7 particles with the Coulomb repulsion 1/r in a periodic 3D cell

7 identical classical particles lie in a periodic cell of volume 7, which is a cube. They and their images interact by v(r) = 1/r, in a uniform neutralizing background. Enclose e₀, the least value of the energy per particle e.

Bounds, including those on the frustration, are rounded outwards (lower ones down, upper ones up). Gaps come from the printed bounds.

The edges are 1.913, 1.913, 1.913, and the wave exp(2πik·x) with indices (n₁ n₂ n₃) has k² = q/3.659, where q = n₁² + n₂² + n₃². Take Ewald's split v = s + w with s = erfc(√π r)/r, and let a hat denote the Fourier transform. Then e = b + ½ Σ s(r) + ½ Σ m ŵ(k). The first sum is over a particle's partners and images, averaged over particles, and the second over k ≠ 0, with m = |Σ exp(2πik·x)|²/49. The constant is b = [−ŝ(0) − w(0)]/2 = −1.5. Both sums are nonnegative, and a particle's own images give 2.55×10⁻⁶, so e₀ ≥ −1.5000.

A Bravais lattice fits if its reciprocal basis has integer indices with determinant ±7. The best found are:
basis | q | first three r (partners) | ½ Σ s | ½ Σ m ŵ | e, at most
(1 −1 −1) (1 0 2) (2 1 0) | 3, 5, 5 | 1.023 (6), 1.252 (6), 1.617 (6) | 0.0346 | 0.0426 | −1.4228
(1 0 1) (1 2 0) (1 −1 −2) | 2, 5, 6 | 0.82 (2), 0.906 (2), 1.159 (2) | 0.079 | 0.114 | −1.307
(1 0 1) (1 −1 −1) (2 2 −1) | 2, 3, 9 | 0.669 (2), 1.127 (2), 1.191 (2) | 0.148 | 0.141 | −1.211
(1 0 0) (0 1 2) (0 3 −1) | 1, 5, 10 | 0.611 (2), 0.864 (2), 0.985 (2) | 0.261 | 0.509 | −0.730
None of 304 numerical descents beats the first.

Following Delsarte and Yudin, move a function g(x) = Σ g_k cos(2πk·x)/7 from the first sum to the second. Both stay nonnegative if g lies below s summed over images and g_k ≥ −ŵ(k), and the bound rises by [g₀ − g(0)]/2. Linear programs find g, and Taylor bounds on boxes prove the inequality. Gaps are relative to the 0.0772 between b and the upper bound. Unused waves have g_k = 0, so their ½ Σ m ŵ is dropped, which is listed for the best trial on the same scale. The relaxed (dual) optimum can give an unused wave an impossible m ≤ −0.002, and the first with k² < 5.5 is named.
q up to | waves | lower bound | gap | dropped | violated | seconds
1 | 6 | −1.4792 | 73% | 55% | m(1 1 0) = −0.14 | 0.3
2 | 18 | −1.4723 | 64% | 55% | m(2 2 0) = −0.12 | 0.3
4 | 32 | −1.4554 | 42% | 17% | m(2 2 0) = −0.14 | 0.2
8 | 92 | −1.4362 | 17% | under 0.1% | m(2 2 1) = −0.19 | 0.2
13 | 202 | −1.4330 | 13% | under 0.1% | m(3 3 1) = −0.0061 | 0.4
17 | 304 | −1.4330 | 13% | under 0.1% | m(3 3 1) = −0.0062 | 0.1
So −1.4330 ≤ e₀ ≤ −1.4228.

Some waves of the best certificate, with m averaged over those related by symmetry (uncertified; 0 means zero within the solvers' tolerance):
indices | number | q | k | ŵ | ŵ + g_k | m, relaxed | m, trial
(1 0 0) | 6 | 1 | 0.523 | 0.494 | 0.438 | 0 | 0
(1 1 0) | 12 | 2 | 0.739 | 0.105 | 0.0597 | 0 | 0
(1 1 1) | 8 | 3 | 0.905 | 0.0296 | 0 | 0.16 | 0.25
(2 0 0) | 6 | 4 | 1.046 | 0.00939 | 0 | 0.18 | 0
(2 1 0) | 24 | 5 | 1.169 | 0.00318 | 0 | 0.25 | 0.25
(2 1 1) | 24 | 6 | 1.280 | 0.00112 | 0 | 0.28 | 0.25
(2 2 0) | 12 | 8 | 1.479 | 0.000151 | 0.0033 | 0 | 0
(2 2 1) | 24 | 9 | 1.568 | 5.71×10⁻⁵ | 0.0015 | 0 | 0
(3 0 0) | 6 | 9 | 1.568 | 5.71×10⁻⁵ | 0.00041 | 0 | 0
(3 1 0) | 24 | 10 | 1.653 | 2.18×10⁻⁵ | 0.00022 | 0 | 0.25
Over all waves, and from unrounded values, the trial's ½ Σ (ŵ + g_k) m is 7% of the gap, with 7% from (3 1 0), and its pairs' s − g is the rest.

The infinite bcc crystal has e = −1.4442. This cell provably frustrates it, by between 0.011 and 0.022 per particle.